Moment hierarchy for the spin-1/2 Heisenberg model on a planar tiling (3.4.3.4; 3.4.8.4; 4.8.4.8), J = (1, 1, −0.8)

Spins 1/2 sit on an infinite planar tiling with the polygons (3.4.3.4; 3.4.8.4; 4.8.4.8) around its vertices. Its 2D cell has ten sites (A1, A2, B1 to B4, C1 to C4), and B3(0,−1) is B3 shifted by (0,−1) cells. Each cell's 20 bonds form three symmetry classes:
class 1, J₁ = 1: A1–B1, A1–B2, A1–B3(0,−1), A1–B4(0,−1), A2–B1, A2–B2(1,0), A2–B3, A2–B4(1,0) (making a connected net)
class 2, J₂ = 1: B1–C1, B1–C3, B2–C3, B2–C4, B3–C1, B3–C2, B4–C2, B4–C4 (making octagons)
class 3, J₃ = −0.8: C1–C2, C1–C3, C2–C4, C3–C4 (making squares)
H = Σ J Sᵢ·Sⱼ counts each bond once, with ħ = 1. Bound the ground-state energy per site, e.

Bounds and proved ranges are rounded outwards (lower ends down, upper ends up), and a tiny safety margin can shift even round values. Gaps and percentages come from the printed numbers.

Let c₁, c₂, c₃ be the means of ⟨S·S⟩ over each class. Then e = 0.8 c₁ + 0.8 c₂ − 0.32 c₃. Squares give a first bound. Their four-spin terms cancel by S×S = iS, and an unbonded pair is given its extreme S·S.
Let S be B1's spin, and L₁ the sum over A1, A2 and L₂ the sum over C1, C3. For U = −3S − 0.5 L₁ − 0.5 L₂ + iS×(L₁ + L₂) and V = 1.5 + S·(L₁ + L₂),
  0 ≤ U†·U + V² = 9 + 10S·L₁ + 10S·L₂ + L₁² + 2L₁·L₂ + L₂².
On average S·L₁ = 2c₁, S·L₂ = 2c₂, L₁² ≤ 2, L₁·L₂ ≤ 1 and L₂² = 1.5 + 2c₃, so 20c₁ + 20c₂ + 2c₃ ≥ −14.5.
Multiplying by 0.04 gives e ≥ −0.58 + R, with the remainder R = −0.4 c₃. Since c₃ ≤ 1/4, R ≥ −0.1. So e ≥ −0.6800.

Any state bounds e from above. These repeat a unit along the given cell vectors, perhaps with commuting or disjoint gates on top, so that interval arithmetic can evaluate them on the infinite lattice.
optimized unit | repeated by | e ≤
ten unentangled spins | (1,0) (0,1) | −0.48 + 10⁻⁶
ten spins with 20 commuting gates exp(−iθSᶻSᶻ), one a bond, in local axes | (1,0) (0,1) | −0.6043
one 10-site cluster | (1,0) (0,1) | −0.5943
one 11-site and one 9-site cluster joined by three 4-site gates | (1,0) (0,2) | −0.6207

The matrix ⟨P†Q⟩ over any list of operators is positive semidefinite in every state. A ground state averaged over symmetries keeps its energy, so entries can be equated under translations and 8 point operations, and many vanish or coincide by spin symmetries and time reversal. Optimizing over the remaining entries, or moments, is a semidefinite program, whose dual certificate is verified in interval arithmetic. Lists are centred on A1, B1 and C1, with 1 included, and reach is the sum of an operator's sites' distances from the centre, in bonds. For example, with A1, B1, B2 as sites 0 to 2, the matrix's real part, summed over components, includes
P \ Q | S₀ | S₁ | S₂ | iS₀×S₁ | iS₀×S₂
S₀ | 3/4 | c₁ | c₁ | −c₁ | −c₁
S₁ | c₁ | 3/4 | ⟨S₁·S₂⟩ | c₁ | 0
S₂ | c₁ | ⟨S₁·S₂⟩ | 3/4 | 0 | c₁
iS₀×S₁ | −c₁ | c₁ | 0 | 3/8 − (1/2)c₁ | (1/2)⟨S₁·S₂⟩
iS₀×S₂ | −c₁ | 0 | c₁ | (1/2)⟨S₁·S₂⟩ | 3/8 − (1/2)c₁

rung | operators added (how many at each centre) | moments | e ≥ | relative gap to −0.6207 | uncertified c₁, c₂, c₃ | seconds
1 | Sᵢ to reach 1 (5+5+5) | 11 | −1.4401 | 132% | −0.75, −0.75, 0.75 | <0.1
2 | Sᵢ to reach 3 (29+26+18) | 76 | −1.4401 | 132% | −0.75, −0.75, 0.75 | <0.1
3 | Sᵢ·Sⱼ on bonds to reach 4 (20+18+18) | 136 | −0.8023 | 29% | −0.50, −0.40, 0.25 | <0.1
4 | Sᵢ×Sⱼ on bonds to reach 5 (40+34+26) | 450 | −0.6633 | 6.9% | −0.33, −0.41, 0.23 | 0.1
5 | rank-2 SᵢSⱼ on bonds to reach 4 (20+18+18) | 450 | −0.6632 | 6.8% | −0.33, −0.41, 0.23 | 0.2
6 | products of spins two steps apart to reach 3 (60+57+60) | 1094 | −0.6469 | 4.2% | −0.33, −0.39, 0.23 | 1
7 | three-spin products to reach 3 (72+64+56) | 1396 | −0.6395 | 3.0% | −0.33, −0.38, 0.23 | 2
8 | Sᵢ×Sⱼ on bonds to reach 7 (72+64+46); products of spins two steps apart to reach 5 (180+159+126); three-spin products to reach 4 (80+88+96) | 4388 | −0.6368 | 2.6% | −0.33, −0.38, 0.23 | 23
Rank 2 is the symmetric traceless part of the tensor product, and pairs two steps apart get all three products. Three-spin products live on connected triples, as Sᵢ(Sⱼ·Sₖ) and Sᵢ·(Sⱼ×Sₖ). The levels of a three-arm star require 2c₁ + c₂ ≥ −1.25, but rungs 1, 2 and 3 have −2.25, −2.25 and −1.40. Rung 4 has −1.07.

Starting from rung 7's −0.6395, each group of operators is either dropped or extended by one shell, and the extensions' gains were used to choose rung 8:
operators | e ≥ if dropped | next reach (how many) | moments | e ≥ if extended
Sᵢ | −0.6438 | 4 (49+43+35) | 1904 | −0.6393
Sᵢ·Sⱼ on bonds | −0.6395 | 5 (40+34+26) | 1610 | −0.6395
Sᵢ×Sⱼ on bonds | −0.6480 | 6 (44+40+26) | 1506 | −0.6394
rank-2 SᵢSⱼ on bonds | −0.6395 | 5 (40+34+26) | 1610 | −0.6395
products of spins two steps apart | −0.6417 | 4 (138+129+105) | 2445 | −0.6383
three-spin products | −0.6469 | 4 (80+88+96) | 2031 | −0.6392
Dropping Sᵢ×Sⱼ on bonds costs most, 0.0085 or 45% of that rung's gap. Of the extensions that were run, that of products of spins two steps apart gains most, 0.0012 or 6.4% of that rung's gap. Adding Sᵢ·Sⱼ on bonds gained 0.6378 at first, but none of that is lost by dropping them now.

Rung 8 raises the −0.6800 worked out above to −0.6368, with a separate certificate that isn't printed. So −0.6368 ≤ e ≤ −0.6207, which is 0.1407 to 0.1568 below the unentangled state's −0.48. Quantum Monte Carlo on 1000 sites at temperature 1/40 gives an uncertified −0.6276 ± 0.0001, 57% of the way from the lower bound to the upper. Minimizing and maximizing a mean under rung 7 and e ≤ −0.6207 bounds it too.
symmetry-averaged mean | rung 8, uncertified | best trial state | proved range
c₁ | −0.325 | −0.305 | −0.357 to −0.269
c₂ | −0.380 | −0.381 | −0.421 to −0.321
c₃ | 0.227 | 0.227 | ≥ 0.179
S·S on A1–C3 (2 steps) | 0.230 | not run | ≥ 0.166
S·S on A1–C1 (2 steps) | 0.210 | not run | 0.145 to 0.241
S·S on A1–C2 (3 steps) | 0.192 | not run | ≥ 0.043
S·S on A1–B3 (3 steps) | −0.176 | not run | not run
S·S on A1–A1(1,0) (4 steps) | 0.184 | not run | not run

At other values of J₃, rung 7 and a state with commuting gates, its repeating unit and angles chosen afresh for each row, give these bounds, beside the rung's uncertified means:
J₃ | e ≥ | e ≤ | relative gap | c₁ | c₂ | c₃ | S·S on A1–C3
−1.4 | −0.6947 | −0.6584 | 5.5% | −0.33 | −0.38 | 0.23 | 0.23
−1.2 | −0.6762 | −0.6403 | 5.6% | −0.33 | −0.38 | 0.23 | 0.23
−1 | −0.6578 | −0.6222 | 5.7% | −0.33 | −0.38 | 0.23 | 0.23
−0.6 | −0.6214 | −0.5865 | 6.0% | −0.33 | −0.38 | 0.22 | 0.23
−0.4 | −0.6036 | −0.5689 | 6.1% | −0.33 | −0.38 | 0.22 | 0.23
0 | −0.5686 | −0.5340 | 6.5% | −0.32 | −0.39 | 0.21 | 0.23